Intermediate Hamiltonians for a Woods–Saxon well

In the continuum in three dimensions, H = −21∇² + V(r), in MeV and fm, with V(r) = −50/(1 + e^((r − 7)/0.8)). Bound the lowest level E with ℓ = 0 and with ℓ = 1, by splitting off a solvable Coulomb Hamiltonian H₀ and projecting the rest on N functions. Errors, in brackets, are relative to the binding energy.

Bounds are rounded outwards (lower ones down, upper ones up), and the Sturmians' κ and Z in the safe direction. Errors come from the printed numbers.

Write H = H₀ + W with W > 0. By Cauchy–Schwarz, W ≥ Σ|i⟩(B⁻¹)ᵢⱼ⟨j| for any N functions, where Bᵢⱼ = ⟨i|1/W|j⟩. Bazley takes H₀'s lowest eigenstates, so the levels are bounded below by those of an N×N matrix, but capped at the first level of H₀ that is left out. Ritz's upper bound uses ⟨i|W|j⟩ in place of B⁻¹. Integrals and eigenvalues are enclosed in interval arithmetic, and errors are measured from the middle of a validated node count's interval. The tables give that matrix's lowest eigenvalue, the cap, and the resulting bounds.

For ℓ = 0, −44.61609 < E < −44.61608, and the next level is between −32.02 and −32.01. The base potential −251/r leaves W = 251/r − 50/(1 + e^(1.25(r − 7))). H₀'s levels begin −63001/84, −63001/336 and −63001/756, and its first two reduced radial functions are r e^(−251r/42) and (1 − 251r/84)r e^(−251r/84). In the first, ⟨1/W⟩ ≈ 0.001072812, whose inverse 932.130 replaces ⟨W⟩ ≈ 1450.03. For N = 2, with normalized functions, B ≈ [[0.001072812, −0.0004521147], [−0.0004521147, 0.005282911]] and B⁻¹ ≈ [[967.006, 82.7570], [82.7570, 196.372]].
N | matrix's lowest | cap | lower | Ritz | lower, next level
1 | 182.1 | −63001/336 | −188 (321%) | 701 (1670%) | −188 (487%)
2 | −20.03 | −63001/756 | −83.4 (87%) | −2.9 (94%) | −83.4 (161%)
3 | −44.064 | −46.8757 | −46.9 (5.1%) | −38.3 (14%) | −46.9 (46%)
4 | −45.062 | −30.0005 | −45.07 (1.0%) | −44.45 (0.37%) | −35.5 (11%)
6 | −44.919 | −15.3064 | −44.92 (0.68%) | −44.50 (0.26%) | −33.6 (5.0%)
The cap sets the lower bound on E at N = 1, 2 and 3.

The deeper base −420/r, tuned for N = 6, has the levels −2100, −525 and −700/3. In its lowest state, ⟨1/W⟩ ≈ 0.0003659068, whose inverse 2732.94 replaces ⟨W⟩ ≈ 4150.01. For N = 2, with normalized functions, B ≈ [[0.0003659068, −0.0001420044], [−0.0001420044, 0.001559996]] and B⁻¹ ≈ [[2833.02, 257.886], [257.886, 664.502]].
N | matrix's lowest | cap | lower | Ritz | lower, next level
1 | 632.9 | −525 | −525 (1080%) | 2051 (4700%) | −525 (1540%)
2 | 43.11 | −700/3 | −234 (424%) | 82 (284%) | −234 (631%)
3 | −25.01 | −525/4 | −131.3 (194%) | −17.7 (60%) | −131.3 (310%)
4 | −40.54 | −84 | −84.0 (88%) | −38.2 (14%) | −84.0 (162%)
6 | −44.6537 | −300/7 | −44.654 (0.085%) | −44.49 (0.28%) | −42.9 (34%)
The cap sets the lower bound on E at N = 1, 2, 3 and 4.

Bound Coulomb states are not complete, but the Sturmians Sₙ, which are r e^(−κr) times Laguerre polynomials orthonormal in the weight 1/r, are. With a base −Z/r, they make H₀ + 21κ² diagonal, with entries 42κ(n + 1) − Z for n = 0, 1, …. Projecting W on Sₙ/r then proves E ≥ −21κ² if that diagonal plus B⁻¹ is positive, and no omitted entry is negative. Any Z ≥ 239 keeps W positive, and Z is taken about as large as the omitted entries allow. The Ritz column uses its own κ, at which −21κ² is its result. For N = 1, κ = 2.99 and Z = 251 give the entries −125.42 and 0.16, and B⁻¹ ≈ 233.635 lifts the first to 110. For N = 2, κ = 2 and Z = 251 give the entries −167, −83 and 1. Then B ≈ [[0.00445599, −0.000402672], [−0.000402672, 0.00515550]], and the sum [[59.0122, 17.6528], [17.6528, 112.346]] has determinant 6300.
N | κ | Z | lower | Sturmian Ritz | time
1 | 2.99 | 251 | −188 (321%) | −24.9 (44%) | 0.1 s
2 | 2 | 251 | −84.0 (88%) | −37.1 (17%) | 0.6 s
3 | 1.495 | 251 | −47.0 (5.3%) | −42.2 (5.4%) | 1 s
4 | 1.459 | 306 | −44.703 (0.19%) | −44.20 (0.93%) | 0.8 s
6 | 1.457685 | 428 | −44.6218 (0.013%) | −44.549 (0.15%) | 1.1 s
From below, six Sturmians beat the best result with six bound states.

For ℓ = 1, −39.63213 < E < −39.63212, and the next level is between −24.673 and −24.672. With the base −251/r, H₀'s levels begin −63001/336, −63001/756 and about −46.8757, and its first two reduced radial functions are r²e^(−251r/84) and (1 − 251r/252)r²e^(−251r/126). In the first, ⟨1/W⟩ ≈ 0.004214987, whose inverse 237.249 replaces ⟨W⟩ ≈ 325.032. For N = 2, with normalized functions, B ≈ [[0.004214987, −0.002173422], [−0.002173422, 0.01784327]] and B⁻¹ ≈ [[253.148, 30.8351], [30.8351, 59.7994]].
N | matrix's lowest | cap | lower | Ritz | lower, next level
1 | 49.75 | −63001/756 | −83.4 (110%) | 138 (448%) | −83.4 (238%)
2 | −33.16 | −46.8757 | −46.9 (18%) | −20.2 (49%) | −46.9 (90%)
3 | −41.41 | −30.0005 | −41.5 (4.7%) | −38.64 (2.5%) | −30.1 (22%)
4 | −40.84 | −20.8337 | −40.9 (3.2%) | −39.01 (1.6%) | −26.4 (7.0%)
6 | −40.104 | −11.7189 | −40.11 (1.2%) | −39.45 (0.46%) | −25.68 (4.1%)
The cap sets the lower bound on E at N = 1 and 2.

The deeper base −420/r, tuned for N = 6, has the levels −525, −700/3 and −525/4. In its lowest state, ⟨1/W⟩ ≈ 0.001283311, whose inverse 779.234 replaces ⟨W⟩ ≈ 1000.02. For N = 2, with normalized functions, B ≈ [[0.00128331, −0.000506249], [−0.000506249, 0.00360578]] and B⁻¹ ≈ [[824.924, 115.819], [115.819, 293.593]].
N | matrix's lowest | cap | lower | Ritz | lower, next level
1 | 254.2 | −700/3 | −234 (490%) | 476 (1300%) | −234 (848%)
2 | 13.44 | −525/4 | −131.3 (231%) | 32.9 (183%) | −132 (435%)
3 | −28.26 | −84 | −84.0 (112%) | −22.8 (42%) | −84.0 (240%)
4 | −38.852 | −175/3 | −58.4 (47%) | −37.3 (5.9%) | −58.4 (137%)
6 | −39.6435 | −525/16 | −39.644 (0.030%) | −39.608 (0.061%) | −32.9 (33%)
The cap sets the lower bound on E at N = 1, 2, 3 and 4.

With Sturmians, the entries are 42κ(n + 2) − Z. For N = 1, κ = 2 and Z = 251 give the entries −83 and 1, and B⁻¹ ≈ 197.285 lifts the first to 110. For N = 2, κ = 1.5 and Z = 251 give the entries −125, −62 and 1. Then B ≈ [[0.00568616, −0.00150457], [−0.00150457, 0.00853815]], and the sum [[59.4668, 32.5063], [32.5063, 60.8496]] has determinant 2600.
N | κ | Z | lower | Sturmian Ritz | time
1 | 2 | 251 | −84.0 (112%) | −24.4 (38%) | 0.2 s
2 | 1.5 | 251 | −47.3 (19%) | −34.5 (13%) | 0.6 s
3 | 1.3782 | 289 | −39.89 (0.65%) | −38.6 (2.6%) | 0.7 s
4 | 1.3753 | 346 | −39.721 (0.22%) | −39.37 (0.66%) | 1.0 s
6 | 1.37394 | 461 | −39.6420 (0.025%) | −39.598 (0.086%) | 1.5 s
From below, six Sturmians beat the best result with six bound states.